Replacing the long-range repulsion in a C₁₂H₁₂ non-Kekulé diradical with one square by a short-range lower bound

The molecule is C₁₂H₁₂, with the SMILES [CH2]C(=C)C=CC1=CC(C([CH2])=C)=C1. Its 12 carbons, numbered in that order, have one π orbital each, and the 12 bonds are 1–2–3, 4–5–…–10, 2–4, 6–12, 8–12 and 9–11. The Hamiltonian is H = −t Σ hᵢⱼ + U Σ nᵢ↑nᵢ↓ + Σ Vᵢⱼ(nᵢ − 1)(nⱼ − 1), where hᵢⱼ = Σσ (c†ᵢσ cⱼσ + h.c.) hops along a bond. Here t = 2.4 eV and U = 11.26 eV. The geometry is idealized as flat, with bonds of 1.4 Å, regular rings, radial bonds from the rings and 120° angles in the chains; 1–2–4–5, 2–4–5–6, 4–5–6–12 and 7–8–9–11 are trans. The last sum has each pair of atoms once. At r Å apart, Vᵢⱼ is Ohno's form U/√(1 + (Ur/14.4)²) rounded to 0.01 eV, which at the shortest distances gives 7.59 eV at 1.40 Å, 6.11 eV at 1.98 Å and 5.25 eV at 2.425 Å.

E₀ is the lowest energy of this finite Pariser–Parr–Pople model with 12 π electrons. How much of the repulsion can a short-range model keep, while staying below it as an operator?

Bounds are rounded outwards (lower ones down, upper ones up), and the uniform repulsion W is rounded down. Errors come from the printed numbers.

Up to one-body terms the repulsion is ½Σᵢⱼ Vᵢⱼnᵢnⱼ, with Vᵢᵢ = U. Some of its rows are:
atom 1: 11.26, 7.59, 5.25, 5.25, 3.67, 2.87, 2.60, 2.13, 1.79, 1.70, 1.58, 2.27
atom 2: 7.59, 11.26, 7.59, 7.59, 5.25, 3.67, 3.08, 2.50, 2.03, 1.87, 1.79, 2.79
atom 3: 5.25, 7.59, 11.26, 5.25, 4.68, 3.28, 2.65, 2.28, 1.87, 1.70, 1.70, 2.65
atom 4: 5.25, 7.59, 5.25, 11.26, 7.59, 5.25, 4.30, 3.24, 2.50, 2.28, 2.13, 3.60
atom 5: 3.67, 5.25, 4.68, 7.59, 11.26, 7.59, 4.99, 3.98, 2.91, 2.50, 2.50, 4.99
atom 6: 2.87, 3.67, 3.28, 5.25, 7.59, 11.26, 7.59, 6.11, 3.98, 3.24, 3.24, 7.59

Put xᵢ = nᵢ − 1, so that Σxᵢ = 0; all eigenvalues below are on such neutral vectors. If V − W is positive semidefinite on them, dropping ½x·(V − W)x can only lower the energy. This is Onsager's argument, and it leaves the repulsion W and a one-body potential. The simpler model's ground state, tried in the full H, also gives an upper bound. A uniform on-site W can be as large as V's least eigenvalue, 1.733 eV, whose charge pattern is (0.02, −0.11, 0.06, 0.15, −0.23, 0.43, −0.37, 0.51, −0.40, 0.14, 0.14, −0.35). With W = 1.73 eV, the dropped term's mean in H's numerical ground state is spread over V's eigenvectors as follows.

eigenvalue v | ⟨x²⟩ along it | ½(v − 1.73)⟨x²⟩
1.733 | 0.5637 | 0.001
2.061 | 0.6120 | 0.101
2.446 | 0.5046 | 0.181
3.333 | 0.4540 | 0.364
4.465 | 0.3338 | 0.456
4.862 | 0.3004 | 0.470
5.960 | 0.2401 | 0.508
6.485 | 0.2445 | 0.581
7.665 | 0.1455 | 0.432
14.252 | 0.0740 | 0.463
24.162 | 0.0345 | 0.387

A small semidefinite program then chooses, for each of three ranges, a W that is positive semidefinite on neutral vectors and makes that mean nearly least, and V − W ⪰ 0 is checked exactly after rounding. The longest-ranged W is not shown. The table has each entry where some W isn't 0.

atom or pair | V | W on-site | W up to one bond
1 | 11.26 | 5.56 | 4.72
2 | 11.26 | 0.52 | 4.56
3 | 11.26 | 4.90 | 6.12
4 | 11.26 | 2.71 | 4.36
5 | 11.26 | 1.88 | 3.73
6 | 11.26 | 1.10 | 3.60
7 | 11.26 | 1.85 | 4.52
8 | 11.26 | 1.71 | 3.78
9 | 11.26 | 0 | 3.70
10 | 11.26 | 5.73 | 5.29
11 | 11.26 | 5.72 | 5.44
12 | 11.26 | 2.10 | 3.70
1–2 | 7.59 | 0 | 1.48
2–3 | 7.59 | 0 | 1.76
2–4 | 7.59 | 0 | 1.45
4–5 | 7.59 | 0 | 1.11
5–6 | 7.59 | 0 | 1.23
6–7 | 7.59 | 0 | 0.95
6–12 | 7.59 | 0 | 0.82
7–8 | 7.59 | 0 | 1.12
8–9 | 7.59 | 0 | 1.14
8–12 | 7.59 | 0 | 0.84
9–10 | 7.59 | 0 | 1.12
9–11 | 7.59 | 0 | 1.24

Each interacting model's energy is certified by Barta's inequality in Lieb's cone of spin-reflection-positive states, in about 6.9 s. The best determinant found, with Sᶻ = 1, gives −21.779 eV, which is 0.979 eV above the last row's upper bound. Errors are measured from that bound, as shares of this correlation energy.

W | largest eigenvalue of V − W | dropped term's mean in H's state | Σ⟨nᵢ↑nᵢ↓⟩ in the simpler model | E₀ ≥ | E₀ ≤ | lower bound's error
none (Hartree) | 24.16 | 6.978 | degenerate | −31.582 | – | 901%
uniform on-site | 22.43 | 3.944 | 2.21 | −27.501 | −21.716 | 484%
on-site | 21.44 | 2.832 | 2.04 | −26.158 | −21.997 | 347%
up to one bond | 17.14 | 1.293 | 1.90 | −24.215 | −22.552 | 149%
up to two bonds | 9.42 | 0.651 | 1.83 | −23.453 | −22.710 | 71%
all of V | 0.00 | 0.000 | 1.75 | −22.759 | −22.758 | –

Cutting V off in the fluctuations x, while keeping the one-body potential, isn't safe. Taking U alone or U and the bonds' Vᵢⱼ as W leaves least eigenvalues of −9.53 and −10.69 eV in V − W, and gives energies of about −13.623 and −31.724 eV, the first of which is above E₀.